The transverse-field Ising model on a polyhedron of 8 triangles and 4 quadrilaterals, at Γ = 3

With Pauli matrices on 10 sites, H = C − Γ Σ Xᵢ and C = Σ J ZᵢZⱼ over 20 bonds:
J = 2 on 1–2, 1–4, 2–3, 3–4
J = 1 on 1–7, 3–10, 5–6, 5–7, 5–9, 5–10, 6–8, 7–8, 8–9, 8–10
J = −1 on 2–4, 2–8, 4–5, 5–8, 6–7, 9–10
Bound the lowest energy E₀.

Bounds are rounded outwards (lower ones down, upper ones up), and the values g(b) are rounded down before they are summed. Errors come from the printed bounds.

C is least, −20, in 4 configurations, such as {2,4,5,8} down, which frustrates 1–7, 3–10. So −20 − 10×3 = −50 ≤ E₀ ≤ −30, the energy with every X = 1. Give each site half of its bonds' energy, of size at most ½Σ|J|. Xᵢ anticommutes with that, so E₀ ≥ −2×√(3² + 1.5²) − 2×√(3² + 2²) − 2×√(3² + 2.5²) − 4×√(3² + 3²) ≥ −38.701.

No off-diagonal element is positive, so E₀ ≥ min Hψ/ψ over configurations, for any ψ > 0 (Barta). Take ψ = r^(C/2) with r = 0.85. If flipping site i raises C by 2bᵢ, then Hψ/ψ = Σ g(bᵢ) with g(b) = −b/2 − 3×0.85ᵇ, which is at least −4.132 at b = 6, −3.832 at 5, −3.567 at 4, −3.343 at 3, −3.168 at 2, −3.05 at 1, −3 at 0, −3.03 at −1, −3.153 at −2, −3.385 at −3, −3.748 at −4, −4.262 at −5, −4.955 at −6. The worst configuration at each value of C:
C | configurations | down spins of the worst | Hψ/ψ
−20 | 4 | {2,4,5,8} | 4g(6) + 4g(3) + 2g(2) ≥ −36.236
−16 | 4 | {2,4,5,7,8} | 2g(6) + g(5) + 2g(4) + 2g(3) + g(2) + g(1) + g(−2) ≥ −35.287
−14 | 16 | {2,4,5,6,8} | 2g(6) + 2g(4) + 3g(3) + g(2) + g(0) + g(−3) ≥ −34.98
−12 | 14 | {1,3,5} | g(6) + 2g(5) + g(4) + 3g(2) + 2g(1) + g(−4) ≥ −34.715
−10 | 44 | {1,5,8} | g(5) + 3g(4) + 2g(3) + g(2) + 2g(0) + g(−5) ≥ −34.649
−8 | 52 | {2,5,8} | g(6) + 2g(4) + 2g(3) + 2g(2) + 2g(−1) + g(−6) ≥ −35.303
−6 | 44 | {1,2,4,5,7,8} | 2g(4) + 2g(3) + 3g(2) + g(1) + g(−4) + g(−5) ≥ −34.384
−4 | 86 | {2,5,7,8} | 2g(4) + g(3) + 2g(2) + 2g(1) + g(−1) + g(−2) + g(−6) ≥ −34.051
−2 | 120 | {2,5,6,8} | 2g(4) + g(3) + 2g(2) + g(0) + 2g(−1) + g(−3) + g(−6) ≥ −34.213
0 | 156 | {5,8} | 2g(4) + 2g(3) + 2g(2) + 2g(−4) + 2g(−5) ≥ −36.176
2 | 168 | {6,7} | g(4) + g(3) + 2g(2) + g(−1) + 3g(−2) + g(−3) + g(−5) ≥ −33.382
4 | 138 | {1…5} | g(4) + 2g(2) + 2g(1) + g(−2) + 2g(−3) + g(−4) + g(−6) ≥ −34.629
6 | 92 | {5,6,8} | g(3) + 3g(2) + g(0) + g(−3) + 2g(−4) + 2g(−5) ≥ −35.252
8 | 44 | {6,9} | 2g(2) + 2g(1) + 2g(−2) + 2g(−4) + 2g(−5) ≥ −34.762
10 | 28 | {6} | g(1) + 2g(0) + g(−1) + 3g(−2) + g(−4) + 2g(−5) ≥ −33.811
12 | 14 | {5,6,8,9} | 4g(0) + 2g(−3) + 2g(−4) + 2g(−5) ≥ −34.79
So Barta's bound is E₀ ≥ −36.236.

The eigenvector certifies −33.66446 ≤ E₀ ≤ −33.66445. It has mean X ≈ 0.84, and weight ≈ 0.11 on the 4 minima of C. Optimized Barta and Rayleigh bounds, with sizes counted after symmetry, and errors from that upper end relative to the 3.66445 that it gains below −30:
  log ψ ∝ C (1 parameter): −36.205 (69%) and −33.567 (2.7%)
  a weight per bond (8 parameters): −35.139 (40%) and −33.594 (1.9%)
  + ZᵢZⱼ at distance 2 (17 parameters): −34.218 (15%) and −33.6571 (0.20%)
  + all ZᵢZⱼ (19 parameters): −34.188 (14%) and −33.6575 (0.19%)
  + any function of each bᵢ (30 parameters, 0.1 s): −33.753 (2.4%) and −33.6640 (0.012%)
Minimizing ⟨H⟩ subject only to ⟨O†O⟩ ≥ 0 needs no enumeration. It gives −34.056 (11%; 62 moments) with O spanned by 1 and single Paulis, −34.056 (11%; 146 moments) with bond ZZ too and −33.6704 (0.16%; 949 moments, 1 s) with all bond strings.

The two simple lower bounds at other fields, each retuned, with wC shared out among the sites and the rest bounded by C's minimum:
Γ | w | anticommutation ≥ | r | Barta ≥ | E₀ ≤
0.25 | 0.15 | −21.42 | 0.544 | −20.34 | −20.09
1 | 0.65 | −25.66 | 0.697 | −22.79 | −21.49
10 | 1 | −103.00 | 0.9503 | −101.87 | −100.87